Free energy of the spin-½ Heisenberg antiferromagnet in a field on the triangle-centred kagome lattice at T = 4

The infinite triangle-centred kagome lattice has sites A to E in each cell (x,y). The bonds are A–B, A–C(−1,0), A–E(0,−1), B–C, B–C(−1,0), B–D, B–E, B–E(0,−1), C–D, C–E, C–E(1,−1), D–E and their translates, where a bare letter means cell 0. Each site has Pauli matrices σ = (X, Y, Z), and H is the sum of σᵢ·σⱼ over bonds and −2 Zᵢ over sites. Bound f = −T ln tr e^(−H/T) per site.

Bounds are rounded outwards (lower ones down, upper ones up). Gaps and their scale Δ come from the printed numbers, and Δ is rounded up.

Cover the lattice with copies of a tile of N sites. The product of their Gibbs states gives Nf ≤ −T ln tr e^(−H_tile/T) + ⟨cut bonds⟩ (Gibbs–Bogoliubov). For a lower bound, put bonds related by H's symmetries in one class, and divide each coupling in the tile by the share of its class that the tiles keep. H is then the mean of that tiling's symmetric images, and as f is concave in H, Nf is at least the scaled tile's free energy.

The tile 1 = A, 2 = B, 3 = C, 4 = D, 5 = E has these levels, with Sᶻ = ΣZᵢ/2.
total spin 1/2: −7 (×2), −3 (×2), −1
total spin 3/2: −3, −1 (×2), 5
total spin 5/2: 7
These are without the field, which adds −4 Sᶻ.
The trace is 3e^(9/4) + 2e^(7/4) + 5e^(5/4) + 4e^(3/4) + 4e^(1/4) + … ≈ 76.344, and the cut bonds add 0.3387, so f ≤ −3.4004. Scaling 1–2, 2–4, 3–4, 4–5 by 3/2 and 2–3, 2–5, 3–5 by 2 makes the trace e^(7/2) + e^(3.38) + e^(2.92) + e^(5/2) + e^(2.38) + … ≈ 158.69, so f ≥ −4.0536.

These are the bounds from the most compact tiles found, with times that leave out that search.
N | bonds kept | f ≥ | f ≤ | time
5 | 7 of 12 | −4.0536 | −3.4004 | 0.03 s
10 | 16 of 24 | −3.9470 | −3.4576 | 0.3 s

Now order the sites by y, then x, then letter. Give each a shield, a few earlier sites, and let h be its bonds to earlier sites plus its field. By strong subadditivity, f is at least the mean over sites of ⟨h⟩ − T[S(site and shield) − S(shield)]. Each term alone is at least −T ln λmax(R), where R is e^(−h/T) traced over the site.
A has the earlier neighbours C(−1,0), E(0,−1), and R has eigenvalues 2.255, 2.310, 2.900, 3.539. Its shield then grows by E(1,−1), E(−1,0).
B has the earlier neighbours A, C(−1,0), E(0,−1), and R has eigenvalues 2.206 (×2), 2.575, 2.788 (×2), 3.186, 3.847, 4.560. Its shield then grows by E(1,−1).
C has the earlier neighbours B, E(1,−1), and R has eigenvalues 2.255, 2.310, 2.900, 3.539. Its shield then grows by E(2,−1), E(−1,0).
D has the earlier neighbours C, B, and R has eigenvalues 2.255, 2.310, 2.900, 3.539. Its shield then grows by E(−1,0), E(2,−1).
E has the earlier neighbours D, C, B, and R has eigenvalues 2.206 (×2), 2.575, 2.788 (×2), 3.186, 3.847, 4.560. Its shield then grows by E(−1,0).
So −(4/5) ln(3.539 × 4.560 × 3.539 × 3.539 × 4.560) gives f ≥ −5.47. The Markov entropy decomposition instead minimizes that mean over density matrices that agree wherever their images under H's symmetries overlap, with shields grown to k sites. Its gap to the best tiling's f ≤ −3.4576 is given relative to Δ = 0.911, the most that the best lower bound lets f lie below −T ln 2.
k | unknown averages | f ≥ | gap/Δ | time
2 | 21 | −3.7000 | 27% | 0.3 s
3 | 90 | −3.6920 | 26% | 0.5 s
4 | 420 | −3.6835 | 25% | 2 s

These are some uncertified averages in the density matrices that attain those bounds, with a dash where none of them holds the sites.
average | k = 2 | k = 3 | k = 4
⟨XX⟩ on A, B | −0.156 | −0.155 | −0.159
⟨ZZ⟩ on A, B | −0.108 | −0.107 | −0.111
⟨XX⟩ on B, C | −0.177 | −0.175 | −0.168
⟨ZZ⟩ on B, C | −0.161 | −0.159 | −0.152
⟨Z⟩ on A | 0.315 | 0.316 | 0.313
⟨Z⟩ on B | 0.127 | 0.127 | 0.128
⟨ZZ⟩ on A, E(1,−1) | – | 0.010 | 0.038
⟨ZZ⟩ on C(−1,0), E(1,−1) | – | −0.004 | 0.012
⟨ZZ⟩ on E(0,−1), E(1,−1) | – | 0.108 | 0.010

With translations as the only lattice symmetry, k = 3 gives −3.7030. For comparison, the high-temperature series −T ln 2 − (28/5)T⁻¹ + 12T⁻² − (268/15)T⁻³ is no bound. It is set beside the bounds on f here.
T | k = 3 ≥ | tiles ≤ | series
16 | −11.404 | −11.328 | −11.398
8 | −6.104 | −5.966 | −6.093
4 | −3.692 | −3.457 | −3.702
2 | −2.748 | −2.387 | −3.420
1 | −2.479 | −1.998 | −12.160